From DQ towards DQG, one inequality at a time: quartet RuO⁺, (5e, 8o)

The bond length is set to 1.67 Å. H is the Coulomb Hamiltonian of 5 electrons in the 8 natural orbitals of a ⁴A₂ CASSCF/def2-SVP (core potential on Ru) solution, with 9 inner orbitals (5 a₁, 2 b₁, 2 b₂) kept full. This finite model is defined by its integrals in double precision, and its lower bounds say nothing about the continuum.

Orbitals (C2v labels; main atomic weights; outer means beyond the valence shells):
1 (a₂): Ru 4dδ
2 (b₁), 3 (b₂): π*; Ru 4d 76%, O 2p 22%
4 (a₁): Ru 4dδ
5 (b₁), 6 (b₂): outer Ru f
7 (a₂), 8 (a₁): outer Ru fδ

The determinant Φ with occupations |21110000⟩ and unpaired spins up lies at −168.5213 hartree. E is H's lowest quartet eigenvalue, in millihartree (mEh) from there, and −E will be called the correlation energy. Starting from the DQ lower bound, how much does each short violated inequality of type G buy?

Energy bounds are rounded outwards (lower ones down, upper ones up). The gaps and percentages that follow come from the printed numbers.

⟨H⟩ is linear in the one- and two-electron density matrices (the moments), so its minimum under conditions that every state obeys is a lower bound, here certified in interval arithmetic. The minimizing moments are called the optimum. With annihilators a, occupations n = a†a and their total N, ⟨B†B⟩ ≥ 0 for any linear combination B of monomials aa (D), a†a† (Q) or a†a (G). The moments are averaged over the quartet (Ψ's below, too), and obey the sum rules ⟨S²⟩ = 15/4 and ⟨X(N − 5)⟩ = 0 for X = 1 or a†a.

Full CI (126 ⁴A₂ functions) gives a state Ψ with the leading weights |21110000⟩ 0.994, |11101100⟩ 0.0016, |01112000⟩ 0.00057, |01110200⟩ 0.00057, |11100011⟩ 0.00042, |10111010⟩ 0.00035 and occupations 1.994, 0.999, 0.999, 0.998, 0.004, 0.004, 0.002, 0.002. Another quartet lies only about 5.6 mEh higher, so an optimum may resemble a mixture of states more than Ψ. Ψ proves E ≤ −25.22 and is numerically exact, so a lower bound's gap to that is its own slack. DQ gives E ≥ −116.3, a gap of 361% of the correlation energy, and DQG gives E ≥ −35.08 (39%, in 0.2 s). Each step below finds a few monomials that expose a violation in the last optimum, imposes the condition on all their combinations (a small block of its matrix), and minimizes again. Progress is given as a share of the way from DQ to DQG. Moments are uncertified, and those of the DQ optimum include the occupations 1.698, 0.980, 0.980, 1.297, 0.015, 0.015, 0.008, 0.006.

Step 1. The optimum violates G on orbitals 1 [Ru 4dδ], 2, 3 [π*] and 4 [Ru 4dδ]. Take B₁ = a†₄↑a₂↑ and B₂ = a†₁↑a₃↑.
rounded mean of | Ψ | DQ
B₁†B₁ = n₂↑(1−n₄↑) = n₂↑ − n₂↑n₄↑ | 0.167 | 0.126
B₂†B₂ = (1−n₁↑)n₃↑ = n₃↑ − n₁↑n₃↑ | 0.001 | 0.062
B₁†B₂ = a†₂↑a₄↑a†₁↑a₃↑ = a†₁↑a†₂↑a₄↑a₃↑ | 0.000 | 0.141
In the last column the cross term's size exceeds the Cauchy–Schwarz limit √(0.126×0.062) = 0.088. For B = B₁ − B₂, ⟨B†B⟩ = 0.126 + 0.062 − 2×0.141 = −0.094, against 0.168 in Ψ. Then E ≥ −115.5, up by 0.8, and 1.0% of the way.

Step 2. The optimum violates G on orbitals 2, 3 [π*]. Take B₁ = a†₂↑a₃↑ and B₂ = a†₂↓a₃↓.
rounded mean of | Ψ | after step 1
B₁†B₁ = (1−n₂↑)n₃↑ = n₃↑ − n₂↑n₃↑ | 0.167 | 0.104
B₂†B₂ = (1−n₂↓)n₃↓ = n₃↓ − n₂↓n₃↓ | 0.167 | 0.104
B₁†B₂ = a†₃↑a₂↑a†₂↓a₃↓ = −a†₂↓a†₃↑a₃↓a₂↑ | −0.166 | −0.193
In the last column the cross term's size exceeds the Cauchy–Schwarz limit √(0.104×0.104) = 0.104. For B = B₁ + B₂, ⟨B†B⟩ = 0.104 + 0.104 − 2×0.193 = −0.178, against 0.002 in Ψ. Then E ≥ −114.0, up by 1.5, and 2.8% of the way.

Step 3. The optimum violates G on orbitals 1 [Ru 4dδ], 2, 3 [π*] and 4 [Ru 4dδ]. Take B₁ = a†₂↑a₃↑, B₂ = a†₂↓a₃↓ and B₃ = a†₁↑a₄↑.
rounded mean of | Ψ | after step 2
B₁†B₁ = (1−n₂↑)n₃↑ = n₃↑ − n₂↑n₃↑ | 0.167 | 0.165
B₂†B₂ = (1−n₂↓)n₃↓ = n₃↓ − n₂↓n₃↓ | 0.167 | 0.165
B₃†B₃ = (1−n₁↑)n₄↑ = n₄↑ − n₁↑n₄↑ | 0.001 | 0.097
B₁†B₂ = a†₃↑a₂↑a†₂↓a₃↓ = −a†₂↓a†₃↑a₃↓a₂↑ | −0.166 | −0.165
B₁†B₃ = a†₃↑a₂↑a†₁↑a₄↑ = −a†₁↑a†₃↑a₄↑a₂↑ | 0.000 | 0.147
B₂†B₃ = a†₃↓a₂↓a†₁↑a₄↑ = −a†₁↑a†₃↓a₄↑a₂↓ | 0.000 | 0.073
For B = B₁ + B₂ − B₃, the last column gives ⟨B†B⟩ = 0.165 + 0.165 + 0.097 − 2×0.165 − 2×0.147 − 2×0.073 = −0.343, against 0.003 in Ψ. Then E ≥ −113.0, up by 1.0, and 4.1% of the way.

Step 4. The optimum violates G on orbitals 3 [π*] and 4 [Ru 4dδ]. Take B₁ = a†₄↑a₃↑ and B₂ = a†₄↓a₃↓.
rounded mean of | Ψ | after step 3
B₁†B₁ = n₃↑(1−n₄↑) = n₃↑ − n₃↑n₄↑ | 0.167 | −0.012
B₂†B₂ = n₃↓(1−n₄↓) = n₃↓ − n₃↓n₄↓ | 0.167 | −0.012
B₁†B₂ = a†₃↑a₄↑a†₄↓a₃↓ = −a†₃↑a†₄↓a₄↑a₃↓ | −0.166 | −0.165
The last column's −0.012 for B₁ is already impossible, and the cross term makes it worse. For B = B₁ + B₂, ⟨B†B⟩ = −0.012 − 0.012 − 2×0.165 = −0.354, against 0.002 in Ψ. Then E ≥ −111.1, up by 1.9, and 6.4% of the way.

Step 5. The optimum violates G on orbitals 1 [Ru 4dδ], 2, 3 [π*] and 4 [Ru 4dδ]. Take B₁ = a†₃↑a₄↑ and B₂ = a†₁↑a₂↑.
rounded mean of | Ψ | after step 4
B₁†B₁ = (1−n₃↑)n₄↑ = n₄↑ − n₃↑n₄↑ | 0.167 | 0.170
B₂†B₂ = (1−n₁↑)n₂↑ = n₂↑ − n₁↑n₂↑ | 0.001 | 0.011
B₁†B₂ = a†₄↑a₃↑a†₁↑a₂↑ = a†₁↑a†₄↑a₃↑a₂↑ | 0.000 | −0.101
In the last column the cross term's size exceeds the Cauchy–Schwarz limit √(0.170×0.011) = 0.043. For B = B₁ + 2B₂, ⟨B†B⟩ = 0.170 + 4×0.011 − 4×0.101 = −0.190, against 0.171 in Ψ. Then E ≥ −110.9, up by 0.2, and 6.6% of the way.

Step 6. The optimum violates G on orbitals 1 [Ru 4dδ], 2, 3 [π*] and 4 [Ru 4dδ]. Take B₁ = a†₄↑a₂↑, B₂ = a†₄↓a₂↓ and B₃ = a†₁↑a₃↑.
rounded mean of | Ψ | after step 5
B₁†B₁ = n₂↑(1−n₄↑) = n₂↑ − n₂↑n₄↑ | 0.167 | 0.136
B₂†B₂ = n₂↓(1−n₄↓) = n₂↓ − n₂↓n₄↓ | 0.167 | 0.136
B₃†B₃ = (1−n₁↑)n₃↑ = n₃↑ − n₁↑n₃↑ | 0.001 | 0.031
B₁†B₂ = a†₂↑a₄↑a†₄↓a₂↓ = −a†₂↑a†₄↓a₄↑a₂↓ | −0.166 | −0.141
B₁†B₃ = a†₂↑a₄↑a†₁↑a₃↑ = a†₁↑a†₂↑a₄↑a₃↑ | 0.000 | 0.065
B₂†B₃ = a†₂↓a₄↓a†₁↑a₃↑ = a†₁↑a†₂↓a₄↓a₃↑ | 0.000 | 0.033
For B = B₁ + B₂ − B₃, the last column gives ⟨B†B⟩ = 0.136 + 0.136 + 0.031 − 2×0.141 − 2×0.065 − 2×0.033 = −0.175, against 0.003 in Ψ. Then E ≥ −109.2, up by 1.7, and 8.7% of the way.

Step 7. The optimum violates G on orbitals 1 [Ru 4dδ], 2, 3 [π*] and 4 [Ru 4dδ]. Take B₁ = a†₃↑a₄↑, B₂ = a†₃↓a₄↓ and B₃ = a†₁↑a₂↑.
rounded mean of | Ψ | after step 6
B₁†B₁ = (1−n₃↑)n₄↑ = n₄↑ − n₃↑n₄↑ | 0.167 | 0.218
B₂†B₂ = (1−n₃↓)n₄↓ = n₄↓ − n₃↓n₄↓ | 0.167 | 0.218
B₃†B₃ = (1−n₁↑)n₂↑ = n₂↑ − n₁↑n₂↑ | 0.001 | 0.034
B₁†B₂ = a†₄↑a₃↑a†₃↓a₄↓ = −a†₃↓a†₄↑a₄↓a₃↑ | −0.166 | −0.141
B₁†B₃ = a†₄↑a₃↑a†₁↑a₂↑ = a†₁↑a†₄↑a₃↑a₂↑ | 0.000 | −0.087
B₂†B₃ = a†₄↓a₃↓a†₁↑a₂↑ = a†₁↑a†₄↓a₃↓a₂↑ | 0.000 | −0.043
For B = B₁ + B₂ + 2B₃, the last column gives ⟨B†B⟩ = 0.218 + 0.218 + 4×0.034 − 2×0.141 − 4×0.087 − 4×0.043 = −0.230, against 0.006 in Ψ. Then E ≥ −108.5, up by 0.7, and 9.6% of the way.

Step 8. The optimum violates G on orbitals 1 [Ru 4dδ], 2, 3 [π*] and 4 [Ru 4dδ]. Take B₁ = a†₂↑a₄↑, B₂ = a†₁↑a₃↑ and B₃ = a†₁↓a₃↓.
rounded mean of | Ψ | after step 7
B₁†B₁ = (1−n₂↑)n₄↑ = n₄↑ − n₂↑n₄↑ | 0.167 | 0.273
B₂†B₂ = (1−n₁↑)n₃↑ = n₃↑ − n₁↑n₃↑ | 0.001 | 0.049
B₃†B₃ = (1−n₁↓)n₃↓ = n₃↓ − n₁↓n₃↓ | 0.001 | 0.049
B₁†B₂ = a†₄↑a₂↑a†₁↑a₃↑ = −a†₁↑a†₄↑a₃↑a₂↑ | 0.000 | 0.080
B₁†B₃ = a†₄↑a₂↑a†₁↓a₃↓ = −a†₁↓a†₄↑a₃↓a₂↑ | 0.000 | 0.040
B₂†B₃ = a†₃↑a₁↑a†₁↓a₃↓ = −a†₁↓a†₃↑a₃↓a₁↑ | 0.000 | −0.048
For B = B₁ − 2B₂ − 2B₃, the last column gives ⟨B†B⟩ = 0.273 + 4×0.049 + 4×0.049 − 4×0.080 − 4×0.040 − 8×0.048 = −0.199, against 0.175 in Ψ. Then E ≥ −108.0, up by 0.5, and 10% of the way.

Step 9. The optimum violates G on orbitals 1 [Ru 4dδ], 2, 3 [π*] and 4 [Ru 4dδ]. Take B₁ = a†₄↑a₃↑, B₂ = a†₄↓a₃↓ and B₃ = a†₁↑a₂↑.
rounded mean of | Ψ | after step 8
B₁†B₁ = n₃↑(1−n₄↑) = n₃↑ − n₃↑n₄↑ | 0.167 | 0.115
B₂†B₂ = n₃↓(1−n₄↓) = n₃↓ − n₃↓n₄↓ | 0.167 | 0.115
B₃†B₃ = (1−n₁↑)n₂↑ = n₂↑ − n₁↑n₂↑ | 0.001 | 0.047
B₁†B₂ = a†₃↑a₄↑a†₄↓a₃↓ = −a†₃↑a†₄↓a₄↑a₃↓ | −0.166 | −0.115
B₁†B₃ = a†₃↑a₄↑a†₁↑a₂↑ = a†₁↑a†₃↑a₄↑a₂↑ | 0.000 | −0.035
B₂†B₃ = a†₃↓a₄↓a†₁↑a₂↑ = a†₁↑a†₃↓a₄↓a₂↑ | 0.000 | −0.025
For B = B₁ + B₂ + B₃, the last column gives ⟨B†B⟩ = 0.115 + 0.115 + 0.047 − 2×0.115 − 2×0.035 − 2×0.025 = −0.073, against 0.003 in Ψ. Then E ≥ −107.7, up by 0.3, and 11% of the way.

Step 10. The optimum violates G on orbitals 1 [Ru 4dδ] and 2 [π*]. Take B₁ = a†₁↑a₂↑ and B₂ = a†₁↓a₂↓.
rounded mean of | Ψ | after step 9
B₁†B₁ = (1−n₁↑)n₂↑ = n₂↑ − n₁↑n₂↑ | 0.001 | 0.041
B₂†B₂ = (1−n₁↓)n₂↓ = n₂↓ − n₁↓n₂↓ | 0.001 | 0.041
B₁†B₂ = a†₂↑a₁↑a†₁↓a₂↓ = −a†₁↓a†₂↑a₂↓a₁↑ | 0.000 | −0.061
In the last column the cross term's size exceeds the Cauchy–Schwarz limit √(0.041×0.041) = 0.041. For B = B₁ + B₂, ⟨B†B⟩ = 0.041 + 0.041 − 2×0.061 = −0.040, against 0.002 in Ψ. Then E ≥ −107.5, up by 0.2, and 11% of the way.

Some later steps, taken in the same way:
step | type | the block's lowest eigenvalue | E ≥ | of the way | gap over −E
15 | G | −0.0021 | −95.2 | 26% | 277%
20 | G | −0.0042 | −87.7 | 35% | 248%
30 | G | −0.00069 | −82.8 | 41% | 228%
40 | G | −0.00055 | −80.5 | 44% | 219%

At step 10, withdrawing the block of step 1, 2, 3, 4, 5, 6, 7, 8, 9 or 10 would cost under 0.1, under 0.1, under 0.1, under 0.1, under 0.1, 1.9, 0.6, 0.8, 0.5 or 0.2 mEh. After step 40, the whole matrix still has an eigenvalue of −0.051 in G.